³⁴Cl in the s1/2–d3/2–f7/2 shell model with a surface delta force, spin 2

³⁴Cl is modelled as three protons and three neutrons outside an inert ²⁸Si core, in the finite basis of the orbits 1s1/2, 0d3/2 and 0f7/2 at ε = 0, 1.3 and 3.6 MeV. They interact only through the surface delta force −4πA δ(Ω₁₂), with all radial integrals set to 1 and A = 0.7 MeV. Bound E, the lowest of the 1,385 levels with spin I = 2 and either parity.

After allowing for any numerical error, bounds are rounded outwards (lower ones down, upper ones up). Gaps come from the printed numbers, and each set of other percentages is rounded to sum to 100%, counting any unlisted rest.

Some diagonal elements of the interaction V, in MeV:
d3/2–d3/2, J = 0…3: −1.40, −0.84, −0.28, −0.84
d3/2–f7/2, J = 2…5: −2.40, −0.80, −0.53, −1.02 (T = 0) and 0, −0.27, 0, −0.85 (T = 1)
f7/2–f7/2, J = 0…7: −2.80, −1.47, −0.67, −0.69, −0.33, −0.66, −0.16, −1.14
Between J = 0 pairs in s1/2, d3/2, f7/2, V ≈ [−0.70, −0.99, −1.40; −0.99, −1.40, −1.98; −1.40, −1.98, −2.80].

Average over all determinants of protons (s1/2)² (d3/2)¹, neutrons (s1/2)² (d3/2)¹. Pair counts times means of the unrounded V, isospin 0 then 1, are 3·(−0.700) + 3·(−0.700) for s1/2–s1/2, 2·(−1.050) + 6·(−0.350) for s1/2–d3/2 and (5/8)·(−0.840) + (3/8)·(−0.467) for d3/2–d3/2. With Σε = 2.6, this centroid, taken without regard to spin, is −6.50.

H is the sum over 15 pairs of V + (ε₁ + ε₂)/5, whose lowest eigenvalues, with their (J, T), are at least −3.998 (0⁺, 1), −2.490 (1⁺, 0), −1.421 (2⁻, 0) and −1.086 (4⁻, 0). So E ≥ 15·(−3.998) ≥ −59.97. By Yang's bound one pair state holds at most 6·24/(2·28) = 18/7 pairs, so filling the multiplets gives E ≥ (54/7)·(−3.998) + (51/7)·(−2.490) ≥ −48.99.

Minimizing ⟨H⟩ over two-body density matrices that obey necessary conditions gives a lower bound. Coupled to good angular momentum, the matrix has 47 entries, with ⟨I²⟩ = 6 (which fixes the spin only on average). D, Q and G require ⟨O†O⟩ ≥ 0 for O = aa, a†a† and a†a, and T1 and T2 require ⟨O†O + OO†⟩ ≥ 0 for a†a†a† and a†a†a, in blocks labelled by the rank, parity and isospin of O. Where a row's optimum clearly violates a block not yet imposed, one is named.
conditions | blocks, largest size | E ≥ | gap | violated eigenvalue | time
D | 18, 4 | −41.88 | 902% | G(1⁺, 0): −1.6 | 30 ms
DQ | 36, 4 | −41.88 | 902% | G(1⁺, 0): −1.6 | 60 ms
DG | 42, 5 | −16.94 | 196% | T2(3/2⁺, 1/2): −0.094 | 70 ms
DQG | 60, 5 | −16.94 | 196% | T2(3/2⁺, 1/2): −0.094 | 80 ms
+T1 | 93, 13 | −16.94 | 196% | T2(3/2⁺, 1/2): −0.094 | 0.2 s
+T2 | 132, 38 | −14.97 | 140% | – | 0.8 s
From above, diagonalization in the better parity sector (5,576 states, 0.3 s) gives −10.03. So −14.97 ≤ E ≤ −10.03 MeV, with the lower bound from the +T2 row, whose own certificate isn't printed. Gaps to that upper bound are shares of 3.53 MeV, the trial state's gain below the centroid.

In the trial state, the DQG certificate's squares make up its gap of 6.91 MeV (G 82%, D 18%). Of its 24 G blocks, these matter most. Listed, from unrounded values, are the lowest eigenvalue at the DQ optimum, the MeV lost if the block is dropped, its squares' value in the trial state, and the main transitions in its leading square.
block | eigenvalue | loss | value | transitions
(0⁺, 1) | −0.17 | 5.1 | 1.49 | 62% f7/2→f7/2, 25% d3/2→d3/2, 13% s1/2→s1/2
(1⁺, 0) | −1.59 | 3.9 | 1.42 | 49% f7/2→f7/2, 45% d3/2→d3/2
(1⁺, 1) | −0.31 | 1.2 | 1.21 | 44% f7/2→f7/2, 24% d3/2→d3/2, 19% d3/2→s1/2
(3⁻, 0) | −0.59 | 1.1 | 0.38 | 46% f7/2→s1/2, 24% f7/2→d3/2, 16% s1/2→f7/2
(2⁺, 0) | −1.17 | 0.59 | 0.44 | 66% d3/2→s1/2, 34% s1/2→d3/2
(3⁺, 0) | −0.88 | 0.22 | 0.12 | 98% f7/2→f7/2
(5⁻, 0) | −0.45 | 0.21 | 0.25 | 66% f7/2→d3/2, 34% d3/2→f7/2
(4⁻, 0) | −0.59 | 0.077 | 0.21 | 63% f7/2→s1/2, 20% f7/2→d3/2, 10% s1/2→f7/2

The orbits' occupations (uncertified), and the number of pairs in the fullest J = 0 isotriplet:
optimum | s1/2 | d3/2 | f7/2 | pairs
DQ | 1.59 | 1.77 | 2.64 | 11.36
DQG | 1.84 | 2.09 | 2.07 | 2.60
+T1 | 1.84 | 2.09 | 2.07 | 2.60
+T2 | 2.42 | 2.28 | 1.30 | 2.44
diagonalization | 2.52 | 2.63 | 0.85 | 1.78

The lowest level of each of these spins, with the same H, has these two lower bounds and upper bound:
I | DQG | +T2 | E ≤
0 | −17.22 | −14.69 | −12.24
1 | −17.15 | −15.15 | −10.76
2 | −16.94 | −14.97 | −10.03
3 | −16.60 | −14.66 | −10.03
4 | −16.15 | −14.19 | −8.59
5 | −15.56 | −13.56 | −8.20
6 | −14.85 | −12.74 | −6.97
These figures can't order I = 1, 2, 3, 4, 5 or 6 against I = 0. A mixture of the I = 0 and 6 trial states has the same ⟨I²⟩ as I = 2 and an energy of at most −11.48, so no further positivity condition could lift that spin's bound above that energy.